3 particles with the Riesz repulsion 1/r² in a periodic 3D cell

3 identical classical particles lie in a periodic cell of volume 3, which is a cube. They and their images interact by v(r) = 1/r², in a uniform neutralizing background. Enclose e₀, the least value of the energy per particle e.

Bounds, including those on the frustration, are rounded outwards (lower ones down, upper ones up). Gaps come from the printed bounds.

The edges are 1.442, 1.442, 1.442, and the wave exp(2πik·x) with indices (n₁ n₂ n₃) has k² = q/2.08, where q = n₁² + n₂² + n₃². Take Ewald's split v = s + w with s = ∫ exp(−τr²) dτ over τ > π, and let a hat denote the Fourier transform. Then e = b + ½ Σ s(r) + ½ Σ m ŵ(k). The first sum is over a particle's partners and images, averaged over particles, and the second over k ≠ 0, with m = |Σ exp(2πik·x)|²/9. The constant is b = [−ŝ(0) − w(0)]/2 = −4.71239. Both sums are nonnegative, and a particle's own images give 0.00210, so e₀ ≥ −4.711.

A Bravais lattice fits if its reciprocal basis has integer indices with determinant ±3. The best found are:
basis | q | first three r (partners) | ½ Σ s | ½ Σ m ŵ | e, at most
(1 0 1) (0 1 1) (1 1 −1) | 2, 2, 3 | 0.833 (2), 1.178 (6), 1.442 (12) | 0.1953 | 0.1425 | −4.3745
(1 0 0) (0 1 1) (0 1 −2) | 1, 2, 5 | 0.68 (2), 1.075 (4), 1.36 (2) | 0.556 | 0.433 | −3.723
(1 0 0) (0 1 0) (0 0 3) | 1, 1, 9 | 0.481 (2), 0.962 (2), 1.442 (6) | 2.16 | 0.84 | −1.71
The best of 303 numerical descents is lower by 0.0039. Its fractional coordinates are about (0 0 0), (0 0.5 0.5), (0.5 0.5 0). A particle's nearest partners average 8 at 1.02, and its verified energy gives e₀ ≤ −4.3784.

Following Delsarte and Yudin, move a function g(x) = Σ g_k cos(2πk·x)/3 from the first sum to the second. Both stay nonnegative if g lies below s summed over images and g_k ≥ −ŵ(k), and the bound rises by [g₀ − g(0)]/2. Linear programs find g, and Taylor bounds on boxes prove the inequality. Gaps are relative to the 0.334 between b and the upper bound. Unused waves have g_k = 0, so their ½ Σ m ŵ is dropped, which is listed for the best trial on the same scale. The relaxed (dual) optimum can give an unused wave an impossible m ≤ −0.002, and the first with k² < 5.5 is named.
q up to | waves | lower bound | gap | dropped | violated | seconds
1 | 6 | −4.595 | 65% | 18% | m(3 0 0) = −0.27 | 0.09
2 | 18 | −4.505 | 38% | 9.3% | m(3 0 0) = −0.27 | 0.09
5 | 56 | −4.484 | 32% | under 0.1% | m(3 0 0) = −0.33 | 0.2
6 | 80 | −4.484 | 32% | under 0.1% | m(3 0 0) = −0.33 | 0.1
10 | 146 | −4.4819 | 31% | under 0.1% | – | 0.3
So −4.4819 ≤ e₀ ≤ −4.3784.

Some waves of the best certificate, with m averaged over those related by symmetry (uncertified; 0 means zero within the solvers' tolerance):
indices | number | q | k | ŵ | ŵ + g_k | m, relaxed | m, trial
(1 0 0) | 6 | 1 | 0.693 | 0.372 | 0.308 | 0 | 0.11
(1 1 0) | 12 | 2 | 0.981 | 0.0448 | 0 | 0.33 | 0.11
(1 1 1) | 8 | 3 | 1.201 | 0.00683 | 0 | 0.67 | 1
(2 0 0) | 6 | 4 | 1.387 | 0.00115 | 0 | 0.78 | 1
(2 1 0) | 24 | 5 | 1.550 | 0.000206 | 0 | 0.22 | 0.11
(2 1 1) | 24 | 6 | 1.698 | 3.83×10⁻⁵ | 0 | 0.11 | 0.11
(2 2 0) | 12 | 8 | 1.961 | 1.42×10⁻⁶ | 0 | 0.56 | 1
(2 2 1) | 24 | 9 | 2.080 | 2.79×10⁻⁷ | 0 | 0.44 | 0.11
(3 0 0) | 6 | 9 | 2.080 | 2.79×10⁻⁷ | 0.0022 | 0 | 0.11
Over all waves, and from unrounded values, the trial's ½ Σ (ŵ + g_k) m is over 99% of the gap, with 99% from (1 0 0), and its pairs' s − g is the rest.

The infinite fcc crystal has e = −4.5372. This cell provably frustrates it, by between 0.055 and 0.16 per particle.